Casimir bounds for Cu₁₅ as a ring of 5 linked triangles

All 15 sites are Cu²⁺ (s = 1/2). H = Σ J Sᵢ·Sⱼ over 20 bonds (model values, cm⁻¹):
J = 40 on 1–2, 4–5, 7–8, 10–11, 13–14
J = 20 on 1–15, 3–4, 6–7, 9–10, 12–13
J = 10 on 1–3, 2–3, 4–6, 5–6, 7–9, 8–9, 10–12, 11–12, 13–15, 14–15
Bound E₀, the lowest of its 32,768 energies, by splitting H into solvable pieces.

Bounds are rounded outwards (lower ones down, upper ones up). Gaps, the slack and its shares come from the printed numbers.

If H is a sum of pieces, E₀ is at least the sum of their lowest eigenvalues. S(A) sums the spins on the sites A, so S(A)² = Σ s(s+1) + 2Σ Sᵢ·Sⱼ. Two such spins of sizes a and b, coupled to c (written a ⊗ b → c), have S(A)·S(B) = [c(c+1) − a(a+1) − b(b+1)]/2. Images are under the 5 symmetries generated by (1 4 7 10 13)(2 5 8 11 14)(3 6 9 12 15).

Minimizing each bond, E₀ ≥ −5×40×(1/2)×(1/2 + 1) − 10×10×(1/2)×(1/2 + 1) − 5×20×(1/2)×(1/2 + 1) = −300. That would need S₁·S(2,3,15) = −3×0.75 = −2.25, below its minimum −1.25.

A star is a site with some of its neighbours. A linear program shares the couplings among stars:
  10 S₁·S(2,3) ≥ −10×(1/2)×(1 + 1) = −10; likewise S₄·S(5,6), S₇·S(8,9), S₁₀·S(11,12) and S₁₃·S(14,15)
  20 S₁·S(2,15) ≥ −20×(1/2)×(1 + 1) = −20; likewise S₄·S(3,5), S₇·S(6,8), S₁₀·S(9,11) and S₁₃·S(12,14)
  10 S₂·S(1,3) ≥ −10×(1/2)×(1 + 1) = −10; likewise S₅·S(4,6), S₈·S(7,9), S₁₁·S(10,12) and S₁₄·S(13,15)
Pairs in several pieces get their full J: 20 + 2×10 = 40 on 1–2 (and pairs equivalent by symmetry). So E₀ ≥ −5×10 − 5×20 − 5×10 = −200. No weights do better: ⟨Sᵢ·Sⱼ⟩ = −0.75 on 1–2, 4–5, 7–8, 10–11, 13–14; −0.25 on 1–3, 1–15, 2–3, 3–4, 4–6, 5–6, 6–7, 7–9, 8–9, 9–10, 10–12, 11–12, 12–13, 13–15, 14–15 obeys all such inequalities at this energy. But it makes S(1,2,3)² = 2.25 + 2×(−0.75 − 2×0.25) = −0.25, below its minimum 0.75.

Adding triangles:
  20 S₁·S(2,15) ≥ −20×(1/2)×(1 + 1) = −20; likewise S₄·S(3,5), S₇·S(6,8), S₁₀·S(9,11) and S₁₃·S(12,14)
  5 S(1,2,3)² ≥ 5×(1/2)×(3/2) = 3.75; likewise S(4,5,6)², S(7,8,9)², S(10,11,12)² and S(13,14,15)²
  10 S₁·S₂ ≥ −10×(1/2)×(1/2 + 1) = −7.5; likewise S₄·S₅, S₇·S₈, S₁₀·S₁₁ and S₁₃·S₁₄
Pairs in several pieces get their full J: 20 + 2×10 = 40 on 1–2 (and pairs equivalent by symmetry). Subtract the squares' s(s+1) terms, 75×0.75 = 56.25. So E₀ ≥ −5×20 + 5×3.75 − 5×7.5 − 56.25 = −175.

Any state's mean energy bounds E₀ from above. A collinear state with 2, 4, 7, 10, 13, 15 down frustrates 1–3, 5–6, 8–9, 11–12, 13–15 and gives −5×10 − 5×5 − 5×2.5 + 5×2.5 = −75. In a coupled state Sᵢ acts as gᵢS(A) (projection theorem), with g = 1 at first. Joining A to B adds the energy K times the product S(A)·S(B), where K = Σ J gᵢgⱼ over the bonds between them:
  Align S(1,3) to 1: g = 1/2, inner bonds 10×0.25 = 2.5.
  Align S(2,15) to 1: g = 1/2.
  Align S(6,8) to 1: g = 1/2.
  Align S(9,11) to 1: g = 1/2.
  S₄ with S₅, 1/2 ⊗ 1/2 → 0: product (0 − 0.75 − 0.75)/2 = −0.75, K = 40, energy −30.
  S₁₃ with S₁₄, 1/2 ⊗ 1/2 → 0: product (0 − 0.75 − 0.75)/2 = −0.75, K = 40, energy −30.
  S(9,11) with S₁₀, 1 ⊗ 1/2 → 1/2: product (0.75 − 2 − 0.75)/2 = −1, K = 20×(1/2) + 40×(1/2) = 30, energy −30; g scales by (2 − 1)/0.75 = 4/3 and −1/3.
  S(6,8) with S₇, 1 ⊗ 1/2 → 1/2: product (0.75 − 2 − 0.75)/2 = −1, K = 20×(1/2) + 40×(1/2) = 30, energy −30; g scales by (2 − 1)/0.75 = 4/3 and −1/3.
  S(6,7,8) with S₁₂, 1/2 ⊗ 1/2 → 1: product (2 − 0.75 − 0.75)/2 = 0.25, K = 0, energy 0; g scales by 1/2 and 1/2.
  S(6,7,8,12) with S(9,10,11), 1 ⊗ 1/2 → 1/2: product (0.75 − 2 − 0.75)/2 = −1, K = 10×(−1/6)×(2/3) + 10×(1/3)×(2/3) + 10×(−1/3)×(1/2) + 10×(1/2)×(2/3) = 25/9, energy −25/9.
  S(1,3) with S(2,15), 1 ⊗ 1 → 0: product (0 − 2 − 2)/2 = −2, K = 40×(1/2)×(1/2) + 20×(1/2)×(1/2) + 10×(1/2)×(1/2) = 17.5, energy −35.
So E₀ ≤ 2.5 − 4×30 − 25/9 − 35 = −2795/18, with S = 1/2 carried by S(6…12).

method | certified E₀ | relative gap to −163.83
20 bonds | ≥ −300.00 | 83%
+ 45 stars | ≥ −200.00 | 22%
+ 5 triangles | ≥ −175.00 | 6.8%
+ mixtures of S(A)², S(B)², S(A)·S(B) on pairs, ≤ 6 connected sites, stars or bicliques (<0.1 s) | ≥ −175.00 | 6.8%
SDP, ⟨O†O⟩ ≥ 0 for O linear in the spins (21 moments, <0.1 s) | ≥ −229.69 | 40%
SDP, O quadratic (840 moments, 3 s) | ≥ −164.06 | 0.14%
collinear | ≤ −75.00 | 54%
coupled | ≤ −155.27 | 5.2%
matrix-product state (56 multiplets kept, S = 1/2, 0.9 s) | ≤ −163.83 | 0

Uncertified ⟨Sᵢ·Sⱼ⟩, averaged over images, in the matrix-product state (coupled state in brackets): −0.658 (−0.600) on 1–2, 0.096 (0.106) on 1–3, −0.291 (−0.300) on 1–15, −0.158 (−0.211) on 2–3. The last split's slack, −163.83 + 175 = 11.17, divides among its pieces by how far their means in that state (from unrounded correlations) exceed their minima:
piece | mean | minimum | share with images
20 S₁·S(2,15) | −18.98 | −20 | 46%
10 S₁·S₂ | −6.58 | −7.5 | 41%
5 S(1,2,3)² | 4.05 | 3.75 | 13%